Anticommuting sets for a compass model in a field on an infinite decorated chain of four sites per cell

Each site has a spin ½ with Pauli matrices X, Y, Z, and a string is a product of these. H is the sum of h over all shifts of the site numbers by multiples of 4. Enclose the ground-state energy per cell, e₀, for
  (a) h = −3Y₁Y₂ − 3X₁X₃ − 3X₂X₄ − 3Y₃Y₄ − 3Z₄Z₅ − 3X₄X₆ − 2Y₁ − 2Y₂ − 2Y₃ − 2Y₄
  (b) h = −3Y₁Y₂ − 3X₁X₃ − 3X₂X₄ − Y₃Y₄ − 2Z₄Z₅ − 2Z₄Z₆ − Z₁ − 2Z₂ − Z₃ − 2Z₄

Bounds are rounded outwards (lower ones down, upper ones up). Percentages come from the rounded numbers as printed.

(a) Giving each term its own lowest eigenvalue, e₀ ≥ −26. After averaging the state over shifts, a string and its shifts have the same mean. These terms anticommute:
  Y₁Y₂ with X₁X₃, X₂X₄
  X₁X₃ with Y₃Y₄, Y₁, Y₃
  X₂X₄ with Y₃Y₄, Z₄Z₅, Y₂, Y₄
  Y₃Y₄ with Z₄Z₅, X₄X₆
  Z₄Z₅ with X₄X₆, Y₄, Y₅Y₆, X₅X₇, Y₅
  X₄X₆ with Y₄, Y₅Y₆, Y₆
A sum Σ aP of mutually anticommuting strings squares to Σ a², so it is at least −√(Σ a²). Splitting the terms into such groups,
  −3Y₁Y₂ − 3X₁X₃ ≥ −√(9 + 9) = −3√2
  −3X₂X₄ − 3Y₃Y₄ − 3Z₄Z₅ ≥ −√(9 + 9 + 9) = −3√3
  −2Y₄ − 3X₄X₆ ≥ −√(4 + 9) = −√13
  −2Y₁ − 2Y₂ − 2Y₃ ≥ −6 (term by term)
and e₀ ≥ −6 − 3√2 − 3√3 − √13 ≥ −19.0444.

Putting a = ⟨P⟩ gives Σ⟨P⟩² ≤ 1 on any such set. These inequalities can be added with weights, even where the sets overlap. The weighted sets
  2 × {X₁X₃, Y₃}
  2 × {X₂X₄, Y₂}
  1 × {X₂X₄, Y₃Y₄, Z₄Z₅}
  2 × {X₂X₄, Z₄Z₅, Y₄}
  2 × {Y₃Y₄, Z₄Z₅, X₄X₆}
  2 × {Z₄Z₅, X₄X₆, Y₅Y₆}
  1 × {Z₄Z₅, Y₅Y₆, X₅X₇}
  2 × {Z₄Z₅, X₅X₇, Y₅}
add up to 3⟨Y₁Y₂⟩² + 5⟨X₁X₃⟩² + 5⟨X₂X₄⟩² + 3⟨Y₃Y₄⟩² + 10⟨Z₄Z₅⟩² + 4⟨X₄X₆⟩² + 2⟨Y₁⟩² + 2⟨Y₂⟩² + 2⟨Y₃⟩² + 2⟨Y₄⟩² ≤ 14. By Cauchy–Schwarz, with each squared coupling divided by its coefficient in that sum,
  ⟨h⟩² ≤ 14·(9/3 + 9/5 + 9/5 + 9/3 + 9/10 + 9/4 + 4/2 + 4/2 + 4/2 + 4/2) = 581/2,
so e₀ ≥ −√1162/2 ≥ −17.0441.

For an upper bound, start from the state with Y₁ = Y₂ = Y₃ = Y₄ = 1, repeated every four sites. With c = cos θ and s = sin θ, U = exp(iθG/2) has U†PU = cP + i·sPG if P anticommutes with G. Apply U, with all its repeats, in turn for
  G = X₄Z₆, c₁ = 24/25, s₁ = 7/25
  G = X₁Z₃, c₂ = 24/25, s₂ = 7/25
  G = Z₂X₄, c₃ = 24/25, s₃ = 7/25
Only products of the fixed strings have nonzero means in the starting state, so ⟨Y₁Y₂⟩ = ⟨Y₃Y₄⟩ = c₁c₂c₃ = 13824/15625, ⟨X₁X₃⟩ = s₂ = 7/25, ⟨X₂X₄⟩ = c₁s₃ = 168/625, ⟨Z₄Z₅⟩ = 0, ⟨X₄X₆⟩ = s₁c₃ = 168/625, ⟨Y₁⟩ = ⟨Y₃⟩ = c₂ = 24/25, ⟨Y₂⟩ = ⟨Y₄⟩ = c₁c₃ = 576/625. This gives ⟨h⟩ = −3·(13824/15625) − 3·(7/25) − 3·(168/625) − 3·(13824/15625) − 3·(168/625) − 2·(24/25) − 2·(576/625) − 2·(24/25) − 2·(576/625) ≤ −15.2876.

Hence −17.0441 ≤ e₀ ≤ −15.2876, a gap of 11% of the trial energy's depth below the spectrum's mean (at 0). A ring of 12 sites gives −15.827 (uncertified).

(b) Term by term, e₀ ≥ −20. These terms anticommute:
  Y₁Y₂ with X₁X₃, X₂X₄, Z₁, Z₂
  X₁X₃ with Y₃Y₄, Z₁, Z₃
  X₂X₄ with Y₃Y₄, Z₄Z₅, Z₄Z₆, Z₂, Z₄
  Y₃Y₄ with Z₄Z₅, Z₄Z₆, Z₃, Z₄
  Z₄Z₅ with Y₅Y₆, X₅X₇
  Z₄Z₆ with Y₅Y₆, X₆X₈
Grouping the terms,
  −3X₂X₄ − 2Z₄ − Y₃Y₄ ≥ −√(9 + 4 + 1) = −√14
  −2Z₄Z₅ − 3Y₅Y₆ − 3X₅X₇ ≥ −√(4 + 9 + 9) = −√22
  −Z₁ − 2Z₂ − Z₃ − 2Z₄Z₆ ≥ −6 (term by term)
and e₀ ≥ −6 − √14 − √22 ≥ −14.4321.

The weighted sets
  1 × {Y₁Y₂, X₁X₃, Z₁}
  2 × {Y₁Y₂, X₂X₄, Z₂}
  1 × {X₁X₃, Y₃Y₄, Z₃}
  2 × {X₂X₄, Y₃Y₄, Z₄}
  2 × {Z₄Z₅, Y₅Y₆, X₅X₇}
  2 × {Z₄Z₆, Y₅Y₆, X₆X₈}
add up to 7⟨Y₁Y₂⟩² + 4⟨X₁X₃⟩² + 6⟨X₂X₄⟩² + 3⟨Y₃Y₄⟩² + 2⟨Z₄Z₅⟩² + 2⟨Z₄Z₆⟩² + ⟨Z₁⟩² + 2⟨Z₂⟩² + ⟨Z₃⟩² + 2⟨Z₄⟩² ≤ 10. By Cauchy–Schwarz,
  ⟨h⟩² ≤ 10·(9/7 + 9/4 + 9/6 + 1/3 + 4/2 + 4/2 + 1 + 4/2 + 1 + 4/2) = 6455/42,
so e₀ ≥ −12.3972.

For an upper bound, start from the state with Z₁ = Z₂ = Z₃ = Z₄ = 1, repeated every four sites. Apply U, with all its repeats, in turn for
  G = X₁Y₃, c₁ = 4/5, s₁ = −3/5
  G = Y₁X₂, c₂ = 12/13, s₂ = 5/13
  G = Y₂X₄, c₃ = 24/25, s₃ = −7/25
Then ⟨Y₁Y₂⟩ = s₂ = 5/13, ⟨X₁X₃⟩ = −s₁c₂ = 36/65, ⟨X₂X₄⟩ = −c₂s₃ = 84/325, ⟨Y₃Y₄⟩ = s₁s₂s₃ = 21/325, ⟨Z₄Z₅⟩ = c₁c₂c₃ = 1152/1625, ⟨Z₄Z₆⟩ = c₂c₃² = 6912/8125, ⟨Z₁⟩ = c₁c₂ = 48/65, ⟨Z₂⟩ = c₂c₃ = 288/325, ⟨Z₃⟩ = c₁ = 4/5, ⟨Z₄⟩ = c₃ = 24/25. This gives ⟨h⟩ = −3·(5/13) − 3·(36/65) − 3·(84/325) − 21/325 − 2·(1152/1625) − 2·(6912/8125) − 48/65 − 2·(288/325) − 4/5 − 2·(24/25) ≤ −12.0054.

Hence −12.3972 ≤ e₀ ≤ −12.0054, a gap of 3.3% of the trial energy's depth below the spectrum's mean (at 0). A ring of 12 sites gives −12.095.